Cutting a 12-site piece of the triangular lattice into fragments: lower bounds in the Hubbard model

The sites, with one orbital each, lie on a triangular grid:

 1   2
       3   4   5
     6   7       8   9
      10  11      12

The 16 nearest-neighbour bonds are 1–2–3–4–5, 6–7, 8–9, 10–11, 3–6, 3–7, 4–7, 5–8, 6–10, 7–10, 7–11, 8–12 and 9–12. The Hamiltonian is H = −t Σ hᵢⱼ + U Σ nᵢ↑nᵢ↓, where hᵢⱼ = Σσ (c†ᵢσ cⱼσ + h.c.) hops along a bond. Here t = 1 and U = 3, so energies are in units of t.

We bound E₀, the lowest energy of this finite lattice model with 11 electrons, using interacting pieces of at most six sites.

Bounds are rounded outwards (lower ones down, upper ones up), unless marked “about”. Gaps and percentages come from the printed numbers.

From above, the best determinant found gives −9.497 and a Lanczos vector of spin 1/2 over 731,808 determinants gives E₀ ≤ −10.798, with a hopping energy of −15.0. For a lower bound, put xᵢ = nᵢ − 1 and qᵢ = xᵢ²/2. Since Σxᵢ = −1, the on-site terms equal 3Σqᵢ − 1.5, and any multiple μ(Σxᵢ + 1) can be subtracted. If H is cut into pieces, E₀ is at least the sum of their lowest eigenvalues, each taken over all electron numbers N and spins S (Anderson's bound).

Start with the stars (a site and its neighbours). A piece that lies inside a larger one is dropped. Each term is shared equally among those of the six pieces that contain it. Here μ = 0, which leaves a constant of −1.5.

piece | how many | N, S | energy ≥
−h₁₂ − (1/2)h₂₃ + 3q₁ + (3/2)q₂ + (3/4)q₃ | 1 | 3, 1/2 | −1.351
−(1/2)(h₂₃ + h₃₆ + h₆₇) − (1/3)(h₃₄ + h₃₇ + h₄₇) + (3/2)(q₂ + q₆) + (3/4)(q₃ + q₄) + q₇ | 1 | 5, 1/2 | −1.596
−(1/3)(h₃₄ + h₃₇ + h₄₇) − (1/2)h₄₅ + (3/4)(q₃ + q₄) + q₅ + q₇ | 1 | 4, 0 | −1.203
−(1/3)(h₃₄ + h₃₇ + h₄₇) − (1/2)(h₃₆ + h₆₇) − (h₆,₁₀ + h₇,₁₀ + h₇,₁₁ + h₁₀,₁₁) + (3/4)(q₃ + q₄) + (3/2)q₆ + q₇ + 3(q₁₀ + q₁₁) | 1 | 6, 0 | −3.853
−(1/2)(h₄₅ + h₅₈) + (3/4)q₄ + q₅ + (3/2)q₈ | 1 | 3, 1/2 | −0.893
−(1/2)h₅₈ − (h₈₉ + h₈,₁₂ + h₉,₁₂) + q₅ + (3/2)q₈ + 3(q₉ + q₁₂) | 1 | 4, 0 | −2.342

So E₀ ≥ −1.5 − 1.351 − 1.596 − 1.203 − 3.853 − 0.893 − 2.342 = −12.738. The pieces' ground states disagree: ⟨h₃₇⟩ is 0.33 in {2, 3, 4, 6, 7} but 1.59 in {3, 4, 5, 7} (the symmetry-averaged trial state has 0.85), and ⟨q₃⟩ is 0.056 in {1, 2, 3} but 0.185 in {3, 4, 6, 7, 10, 11} (the trial state has 0.183). Moving a little of a term to the piece where it contributes the higher energy raises the sum.

The next table tunes the shares, then adds a free-electron piece that spans the whole graph (its minimum is −Σ|one-electron levels|), and then lets overlapping pieces trade terms Sᵢ·Sⱼ, xᵢxⱼ and longer hops that cancel in the sum. Each entry has its own tuned μ.

pieces | how many | sites in each | equal | tuned | free piece | trades | gap/hopping energy | seconds
bonds | 16 | 2 | −24.28 | −23.96 | −14.83 | −14.83 | 27% | 1.3
stars | 6 | 3–6 | −12.69 | −11.64 | −11.64 | −11.54 | 4.9% | 4.5
connected triples | 23 | 3 | −17.31 | −14.20 | −12.94 | −12.79 | 13% | 3.9
connected sets of four | 32 | 4 | −16.16 | −12.20 | −12.08 | −11.77 | 6.5% | 20

For the stars, the three steps remove 55%, 0% and 5% of the equal shares' gap. Without the free piece, the tuned bonds do worse than simply dropping U, which gives about −16.71.

Here is a whole certificate on the stars, with the shares from the column “tuned” rounded. Here μ = −0.1, which leaves a constant of −1.4. A piece's slack is its mean in the trial state less its bound.

piece | copies | N, S | energy ≥ | slack
−h₁₂ − 0.6h₂₃ + 3q₁ + 2.7q₂ − 0.2q₃ + 0.1x₁ | 1 | 2, 0 | −1.347 | 0.049
−0.4(h₂₃ + h₃₄ + h₃₆) − 0.35h₃₇ − 0.1(h₄₇ + h₆₇) + 0.3q₂ + 2.05q₃ + 0.25(q₄ + q₇) + 0.4q₆ + 0.1x₂ + 0.15x₃ − 0.05(x₄ + x₇) | 1 | 5, 1/2 | −1.044 | 0.204
−0.35(h₃₄ + h₄₇) − 0.05h₃₇ − 0.5h₄₅ + 0.05q₃ + 1.9q₄ + 0.35q₅ − 0.05(x₃ + x₇) + 0.1x₄ | 1 | 5, 1/2 | −0.972 | 0.208
−0.25h₃₄ − 0.6(h₃₆ + h₃₇) − 0.55h₄₇ − 0.9h₆₇ − (h₆,₁₀ + h₇,₁₀ + h₇,₁₁ + h₁₀,₁₁) + 1.1q₃ + 0.75q₄ + 2.6q₆ + 2.75q₇ + 3(q₁₀ + q₁₁) + 0.05x₄ + 0.1(x₆ + x₁₀ + x₁₁) + 0.2x₇ | 1 | 5, 1/2 | −3.797 | 0.180
−0.5h₄₅ − 0.45h₅₈ + 0.1q₄ + 2.05q₅ − 0.2x₅ + 0.05x₈ | 1 | 2, 0 | −0.938 | 0.179
−0.55h₅₈ − (h₈₉ + h₈,₁₂ + h₉,₁₂) + 0.6q₅ + 3(q₈ + q₉ + q₁₂) + 0.3x₅ + 0.05x₈ + 0.1(x₉ + x₁₂) | 1 | 3, 1/2 | −2.196 | 0.075

So E₀ ≥ −1.4 − 1.347 − 1.044 − 0.972 − 3.797 − 0.938 − 2.196 = −11.694. The slacks add up to 0.895, which is this certificate's gap up to rounding, and 23% of that lies in the piece on {3, 4, 5, 7}. The best entry in the table of all the cuts gives −11.54 ≤ E₀ ≤ −10.798.